Be³⁺ in a spherical cavity with a Neumann wall: Temple and Lehmann bounds

In atomic units, H = −½∇² − 4/r acts in the 3D continuum region r < 0.25, with ∂ψ/∂r = 0 at r = 0.25. Enclose E, the second level with ℓ = 0. Levels are counted within that sector.

Bounds, including intermediate ones, are rounded outwards (lower ones down, upper ones up). Gaps and percentages come from the printed numbers.

If E < ρ ≤ E₃, the third level, then (H − E)(H − ρ) ≥ 0. That gives Temple's E ≥ ⟨H⟩ − variance/(ρ − ⟨H⟩) whenever ⟨H⟩ < ρ. A polynomial with two nodes whose local energy Hψ/ψ is proved to exceed 423 shows that E₃ does too. Take ρ = 423.

Put r = 0.25x and write the radial function as f(x). On 0 < x < 1,
  Hf = [−8x f″ − 16f′ − 16f]/x.
The measure is x² dx, and f needs f′(1) = 0. The first three basis functions are
  f₁ = 1,  Hf₁ = −16/x
  f₂ = 2x − x²,  Hf₂ = −32/x + 16 + 16x
  f₃ = 3x² − 2x³,  Hf₃ = −144 + 144x + 32x²
i, j | ⟨fᵢ, fⱼ⟩ | ⟨fᵢ, Hfⱼ⟩ | ⟨Hfᵢ, Hfⱼ⟩
1, 1 | 1/3 | −8 | 256
1, 2 | 3/10 | −20/3 | 896/3
2, 2 | 29/105 | −24/5 | 2176/5
1, 3 | 4/15 | −28/5 | 256
2, 3 | 1/4 | −368/105 | 5888/15
3, 3 | 29/126 | −64/35 | 3712/7

The 2×2 secular equation 13ε² − 1200ε − 38080 = 0 has roots −24.975 and 117.29 (rounded up), so E ≤ 117.29. Lehmann's vector, which maximizes the Temple bound, is near
  f = 8f₁ − 9f₂ = 8 − 18x + 9x²,
  Hf = 160/x − 144 − 144x,
with ⟨H⟩ = 6216/53 ≈ 117.28 and variance 3336. Subtracting 3336/305.7 ≈ 10.91 gives E ≥ 106.3.
The 3×3 secular equation ε³ − 552.000ε² + 38772.4ε + 1.32878e6 ≈ 0 has roots −24.983, 115.18 and 461.82 (rounded up), so E ≤ 115.18. Lehmann's vector is near
  f = 5f₁ − 3f₂ − 3f₃ = 5 − 6x − 6x² + 6x³,
  Hf = 16/x + 384 − 480x − 96x²,
with ⟨H⟩ = 4752/41 ≈ 115.90 and variance 690.3. Subtracting 690.3/307.1 ≈ 2.25 gives E ≥ 113.65.

More polynomials close the gap, which is given relative to Δ = E₃ − E ≈ 309:
functions | Ritz upper | Temple with Ritz's vector | Lehmann lower | gap/Δ | seconds
2 | 118 | 106 | 106 | 0.039 | 0.002
3 | 115.2 | 112.3 | 113.7 | 0.0049 | 0.002
4 | 114.504 | 114.425 | 114.484 | 6.5e-5 | 0.003
5 | 114.4985 | 114.4873 | 114.4964 | 6.8e-6 | 0.004
7 | 114.4977606 | 114.4977530 | 114.4977578 | 9.1e-9 | 0.008

At ρ = 423, raising the lower bound from 113.7 to 114.4977578 closes 53% of the 3-function gap.

Local-energy bounds on the lowest level at four values of ℓ:
ℓ | lower | upper
0 | −24.99 | −24.98
1 | 13.50 | 13.51
2 | 69.46 | 69.47
3 | 143.80 | 143.81
So E lies above the lowest levels of ℓ = 0, 1 and 2, and below every level of ℓ = 3.